Order of two Bloch levels at k = (1/2, 1/2) in a centred rectangular lattice with plane group c2mm

A particle in the infinite continuum has H = −∇² + V, with

V = −0.5 C₁
C₁ = cos x cos y

The coordinates are the phases bᵢ·r of the conventional cell's reciprocal basis, so ∇² = ∂x² + 0.5∂y², with energies in units of ħ²b₁²/2m. Reciprocal vectors G = (h, j) have integer entries with h + j even, and |G|² = h² + 0.5j².

At Bloch vector k = (1/2, 1/2), sector A is odd under (x, y) → (−x, −y). Sector B is even under (−x, −y). Bound their lowest levels, E_A and E_B, and Δ = E_B − E_A.

Bounds are rounded outwards (lower ones down, upper ones up). Percentages, and bounds on Δ for this V, come from the printed numbers.

Term by term, V ≥ v = −(0.5×1) = −0.5.

Sector A has symmetrized waves of kinetic energy 0.375, 1.375, 2.375, …, of which six are needed.

function | kinetic energy t | mean square
f₁ = sin(x/2 + y/2) | 0.375 | 1/2
f₂ = sin(x/2 − 3y/2) | 1.375 | 1/2
f₃ = sin(3x/2 − y/2) | 2.375 | 1/2
f₄ = sin(3x/2 + 3y/2) | 3.375 | 1/2
f₅ = sin(x/2 + 5y/2) | 3.375 | 1/2
f₆ = sin(3x/2 − 5y/2) | 5.375 | 1/2

C₁f₁ = −(1/4) f₁ − (1/4) f₂ + (1/4) f₃ + (1/4) f₄
Vf₁ = 0.125 f₁ + 0.125 f₂ − 0.125 f₃ − 0.125 f₄
C₁f₂ = −(1/4) f₁ + (1/4) f₃ − (1/4) f₅ + (1/4) f₆
Vf₂ = 0.125 f₁ − 0.125 f₃ + 0.125 f₅ − 0.125 f₆

So f₁ has energy θ = 0.375 + 0.125 = 0.5, and squared couplings (after normalization) w₂ = 0.125² = 0.015625, w₃ = 0.125² = 0.015625 and w₄ = 0.125² = 0.015625. Orthogonal to f₁ and f₂, H ≥ t + v ≥ 2.375 − 0.5 = 1.875. So E = 0.4677 is a lower bound if the Schur complement of H − E on f₁ and f₂ is nonnegative. Each other function lowers that by at most the product of its couplings over t + v − E, which leaves 1/2 × [[a, b], [b, c]], with
a = 0.0323 − 0.015625/1.4073 − 0.015625/2.4073 ≥ 0.0147
c = 0.9073 − 0.015625/1.4073 − 0.015625/2.4073 − 0.015625/4.4073 ≥ 0.88616
|b| = |0.125 − 0.015625/1.4073| ≤ 0.1139
As a > 0 and ac ≥ b², E_A ≥ 0.4677. From above, f₁ + u f₂ has energy (0.5 + 0.25 u + 1.375 u²)/(1 + u²), and u = −0.14 gives E_A ≤ 0.4825.

Sector B starts at t = 0.375, 1.375, 2.375, …, of which six are needed.

function | t | mean square
g₁ = cos(x/2 + y/2) | 0.375 | 1/2
g₂ = cos(x/2 − 3y/2) | 1.375 | 1/2
g₃ = cos(3x/2 − y/2) | 2.375 | 1/2
g₄ = cos(3x/2 + 3y/2) | 3.375 | 1/2
g₅ = cos(x/2 + 5y/2) | 3.375 | 1/2
g₆ = cos(3x/2 − 5y/2) | 5.375 | 1/2

C₁g₁ = (1/4) g₁ + (1/4) g₂ + (1/4) g₃ + (1/4) g₄
Vg₁ = −0.125 g₁ − 0.125 g₂ − 0.125 g₃ − 0.125 g₄
C₁g₂ = (1/4) g₁ + (1/4) g₃ + (1/4) g₅ + (1/4) g₆
Vg₂ = −0.125 g₁ − 0.125 g₃ − 0.125 g₅ − 0.125 g₆

Here θ = 0.375 − 0.125 = 0.25, and w₂ = 0.125² = 0.015625, w₃ = 0.125² = 0.015625 and w₄ = 0.125² = 0.015625. Keeping g₁ and g₂, with E = 0.2187 below 2.375 − 0.5:
a = 0.0313 − 0.015625/1.6563 − 0.015625/2.6563 ≥ 0.01598
c = 1.1563 − 0.015625/1.6563 − 0.015625/2.6563 − 0.015625/4.6563 ≥ 1.13762
|b| = |−0.125 − 0.015625/1.6563| ≤ 0.13444
As a > 0 and ac ≥ b², E_B ≥ 0.2187. From above, g₁ + u g₂ has energy (0.25 − 0.25 u + 1.375 u²)/(1 + u²), and u = 0.11 gives E_B ≤ 0.2363.

So far −0.2638 ≤ Δ ≤ −0.2314, which already puts B lower. Now let P project on a sector's n functions of least kinetic energy, listed above or not. Ritz's upper bound ignores the rest. Schur's lower bound keeps the couplings to them, but lowers V to −0.5 among them. Aronszajn's lowers W = V + 0.5 ≥ 0 to WP(PWP)⁻¹PW, and also bounds the second level, which Temple's inequality needs.

sector | n | Ritz (upper) | Schur | Aronszajn | Temple | (upper − best lower)/splitting | time
A | 1 | 0.500 | 0.446 | 0.450 | 0.391 | 20% | 3 ms
A | 3 | 0.4765 | 0.4699 | 0.4699 | 0.4583 | 2.7% | 3 ms
A | 8 | 0.470942 | 0.470930 | 0.470931 | 0.470858 | 0.0044% | 3 ms
A | 18 | 0.47093167 | 0.47093166 | 0.47093166 | 0.47093165 | 4.0×10⁻⁶% | 3 ms
B | 1 | 0.250 | 0.211 | 0.214 | 0.181 | 14% | 3 ms
B | 3 | 0.2274 | 0.2214 | 0.2215 | 0.2133 | 2.4% | 3 ms
B | 8 | 0.222325 | 0.222311 | 0.222311 | 0.222241 | 0.0056% | 3 ms
B | 18 | 0.22231219 | 0.22231218 | 0.22231218 | 0.22231218 | 4.0×10⁻⁶% | 3 ms

Hence −0.24861949 ≤ Δ ≤ −0.24861947, and B is lower. Among all the levels at this k (uncertified), E_A is band 2 and E_B is band 1.

First-order perturbation theory gives Δ = −0.25. Second order gives 0.5 − 0.015625/1 − 0.015625/2 − 0.015625/3 ≈ 0.47135 for A, which is provably too high, by about 0.17% of |Δ|. For B it gives 0.25 − 0.015625/1 − 0.015625/2 − 0.015625/3 ≈ 0.22135, which is provably too low, by about 0.39% of |Δ|.

With λV in place of V, second order predicts Δ ≈ −0.25 λ.

λ | predicted | certified Δ
−1 | 0.250 | [0.248, 0.249]
0.25 | −0.0625 | [−0.0625, −0.0624]
0.5 | −0.125 | [−0.125, −0.124]
1 | −0.250 | [−0.249, −0.248]
2 | −0.500 | [−0.490, −0.489]
4 | −1.00 | [−0.929, −0.928]